A four-state model of the dipole moment μ_z of triplet OF⁺, bounded by hand

OF⁺ has a bond of 1.23 Å, with z pointing from O to F. Take the Coulomb Hamiltonian Ĥ of 12 electrons (4 more are frozen) in 8 orbitals: 3σ² 4σ² 5σ² 1π⁴ 2π² of Hartree–Fock (ROHF) in cc-pVTZ, and the virtual combination closest to the STO-3G space. A is the dipole moment μ_z, Σqz over all charges q, about the centre of nuclear charge (in D).

Keep only the ROHF determinant Φ and the normalized parts 5σ 1π → 2π 6σ of ĤΦ, 1π → 2π of AΦ and 5σ² → 6σ² of ĤΦ. In that order, rounding defines a finite model. With rows separated by semicolons, the energy above Φ's, in 0.01 Eh, is
H = [0, 22, 0, 19; 22, 141, 39, 21; 0, 39, 52, 0; 19, 21, 0, 158],
and A = −1.5 + 0.1B, with
B = [0, 0, 25, 0; 0, 42, 37, 0; 25, 37, 46, 0; 0, 0, 0, −7].
Enclose ⟨B⟩ in the lowest eigenvector ψ of H, whose eigenvalue is E₀. Bounds are rounded outwards.

The bounds on s² and 2sΔ, and the second proof's energy U, are rounded up before they are used. Widths and the percentage come from the printed numbers.

Without its first row and column, H has Gershgorin discs that start at 141 − 39 − 21 = 81, 52 − 39 = 13 and 158 − 21 = 137. By interlacing, its second eigenvalue is at least β = 13. The discs of B give −25 ≤ B ≤ 108. A trial vector with mean energy U and variance σ² is within an angle of ψ whose sine s obeys s² ≤ σ²/(σ² + (β − U)²). If B has mean b and variance Δ² in it, splitting ψ along and across it gives b − 2sΔ − s²(b + 25) ≤ ⟨B⟩ ≤ b + 2sΔ + s²(108 − b).

Φ itself has U = b = 0, σ² = 22² + 19² = 845 and Δ² = 25² = 625. So s² ≤ 845/(845 + 13²) ≈ 0.834, 2sΔ ≤ 45.7, and ⟨B⟩ lies in [−67, 136].

First-order perturbation theory gives (1, −22/141, 0/52, −19/158), and 20 times that rounds to v = (20, −3, 0, −2). Then v·v = 413, Hv = (−104, −25, −117, 1) and Bv = (0, −126, 389, 14), so U = −2007/413 ≈ −4.8596, σ² = 25131/413 − U² ≈ 37.235, b = 350/413 ≈ 0.847 and Δ² = 167393/413 − b² ≈ 404.6. So s² ≤ 37.235/(37.235 + 17.86²) ≈ 0.105, 2sΔ ≤ 13.1, and ⟨B⟩ lies in [−15, 26].

Correcting each entry but the first by its residual over H_ii − U gives (20, −3 + 39.6/145.9, 117/56.9, −2 + 8.7/162.9), and 5 times that rounds to v = (100, −14, 10, −10). Then v·v = 10396, Hv = (−498, 406, −26, 26) and Bv = (250, −218, 2442, 70), so U = −56004/10396 ≈ −5.3871, σ² = 414192/10396 − U² ≈ 10.821, b = 51772/10396 ≈ 4.980 and Δ² = 6078288/10396 − b² ≈ 559.9. So s² ≤ 10.821/(10.821 + 18.387²) ≈ 0.0311, 2sΔ ≤ 8.35, and ⟨B⟩ lies in [−5, 17].

A second proof needs no gap. If H + λB − L is positive, its mean in ψ gives λ⟨B⟩ ≥ L − E₀ ≥ L − U, with U = −5.387 from the last v. Each L is just under the lowest eigenvalue of H + λB, found numerically, at the best of 12 round λ of each sign. For λ = 0.1 and L = −5.016 that matrix is [5.016, 22, 2.5, 19; 22, 150.216, 42.7, 21; 2.5, 42.7, 61.616, 0; 19, 21, 0, 162.316]. Eliminating from the last row up, exactly but shown rounded, leaves [2.7919, 19.5418, 2.5; 19.5418, 147.4991, 42.7; 2.5, 42.7, 61.616], then [2.6905, 17.8093; 17.8093, 117.9079], and finally 2.6905 − 17.8093²/117.9079 ≈ 0.0005. All pivots are positive, so ⟨B⟩ ≥ (−5.016 + 5.387)/0.1 = 3.71.

For λ = −0.1 and L = −6.158 that matrix is [6.158, 22, −2.5, 19; 22, 142.958, 35.3, 21; −2.5, 35.3, 53.558, 0; 19, 21, 0, 164.858]. Eliminating from the last row up, exactly but shown rounded, leaves [3.9682, 19.5797, −2.5; 19.5797, 140.283, 35.3; −2.5, 35.3, 53.558], then [3.8515, 21.2275; 21.2275, 117.0168], and finally 3.8515 − 21.2275²/117.0168 ≈ 0.0008. All pivots are positive, so ⟨B⟩ ≤ (−6.158 + 5.387)/(−0.1) = 7.71.

The second proof's interval is 5.5 times narrower than the first proof's best. Together they put ⟨B⟩ in [3.71, 7.71], and this model's ⟨A⟩ in [−1.129, −0.729] D. Diagonalization (uncertified) gives E₀ = −5.470, a second eigenvalue of 37.9 against β = 13, and ⟨B⟩ = 5.674, of whose size the width is 70%. With all ³A₂ states of these orbitals, ⟨A⟩ would be −0.98; the bounds cover neither the truncation nor the rounding.